A one-dimensional cluster A₄B with contact forces

The real line holds four bosons A of mass 9 and one particle B of mass 1. H = Σpᵢ²/2mᵢ + Σgᵢⱼδ(xᵢ − xⱼ) over ten pairs (ħ = 1), where g(AA) = −1 and g(AB) = −4. Is A₄B stable, and where is the bottom E of its spectrum?

Decimal bounds, including those on the margin of stability, are rounded outwards (lower ones down, upper ones up). Percentages come from the printed bounds.

A pair of reduced mass μ has the cusp exp(−κ|x|), with κ = −μg: κ(AA) = 1 × 9/2 = 9/2 and κ(AB) = 4 × 9/10 = 18/5. So A₂ is bound at −½ × 9/2 × 1 = −9/4 and AB is bound at −½ × 18/5 × 4 = −36/5.

Hall–Post: the internal kinetic energy is the sum of the pairs' relative ones with weights (mᵢ + mⱼ)/37, and each weight divides that pair's energy. That gives E ≥ −6 × (9/4)/(18/37) − 4 × (36/5)/(10/37) = −13431/100 = −134.3100.

Barta: E is at least the least Hψ/ψ of any positive ψ. The product ψ of the ten cusps cancels every δ, and decays in each gap at the rate a = Σκ of the pairs spanning it. With vᵢ = −∂ᵢ ln ψ/mᵢ, the three orderings up to reflection have
ordering | a | v | Hψ/ψ = −Σ½mv² | probability
AAAAB | 171/10, 126/5, 243/10, 72/5 | −19/10, −9/10, 1/10, 11/10, 72/5 | −3249/200 − 729/200 − 9/200 − 1089/200 − 2592/25 = −6453/50 | 133/299
AAABA | 171/10, 126/5, 243/10, 171/10 | −19/10, −9/10, 1/10, 36/5, 19/10 | −3249/200 − 729/200 − 9/200 − 648/25 − 3249/200 = −621/10 | 112/299
AABAA | 171/10, 126/5, 126/5, 171/10 | −19/10, −9/10, 0, 9/10, 19/10 | −3249/200 − 729/200 − 729/200 − 3249/200 = −1989/50 | 54/299
The least value, in AAAAB, proves E ≥ −6453/50 = −129.0600. The probabilities go as 1/Πa, halved for AABAA with no separate mirror image, and averaging gives E ≤ −11421/130 ≤ −87.8538.

The v need not be a gradient. Squaring ∂ᵢ + mᵢvᵢ proves E ≥ −max Σ½mv² whenever the separation speeds of two neighbours, before and after their exchange, add up to at least −2g: 2 for AA and 8 for AB. The optimum rounds to this, with v reversed and negated in mirror images.
ordering | v | Σ½mv²
AAAAB | −1.83, −0.83, 0.17, 1.17, 11.92 | 95.5034
AAABA | −2.29, −1.29, −0.29, 5.96, 3.21 | 95.5946
AABAA | −2.75, −1.75, 0, 1.75, 2.75 | 95.625
In AAAAB, for instance, AA has 2 × 1 = 2 and AB has 10.75 − 2.75 = 8 with AAABA. Hence E ≥ −95.625.

For an upper bound, let the rate in a gap depend freely on the two groups that it separates: a = 20.6 for A–A₃B, 12.2 for B–A₄, 29.4 for A₂–A₂B and 26.6 for AB–A₃.
ordering | probability | v | Σ½mv² | contacts Σga
AAAAB | 0.5376 | −103/45, −44/45, 14/45, 1.6, 12.2 | 114.3 | −20.6 − 29.4 − 26.6 − 48.8 = −125.4
AAABA | 0.3184 | −103/45, −44/45, 14/45, 6, 103/45 | 69.89 | −20.6 − 29.4 − 106.4 − 82.4 = −238.8
AABAA | 0.1440 | −103/45, −44/45, 0, 44/45, 103/45 | 55.76 | −20.6 − 117.6 − 117.6 − 20.6 = −276.4
The unrounded entries give E ≤ −91.5493, and sums of 3, 8 and 24 such functions, with identical particles told apart and then symmetrized, give −92.0492, −92.2373 and −92.3256 (12 s).

Against E ≤ −92.3256, relative gaps are 45% for Hall–Post, 40% for Barta and 3.5% for the unrounded v, whose bound is −95.5407 (10 ms). Uncertified, the optimum's multipliers (and the trial state) give probability 0.629 (0.556) to AAAAB, 0.259 (0.307) to AAABA and 0.112 (0.137) to AABAA, while ⟨δ⟩ is 9.80 (10.35) for AA and 8.27 (7.65) for AB.

The same bound on the fragments gives thresholds of at least −53.2542 for A + A₃B, at least −26.7312 for A₂ + A₂B, −45/2 for B + A₄ and −81/5 for AB + A₃. So A₄B is stable, by at least 39.0714, or about 42% of |E|.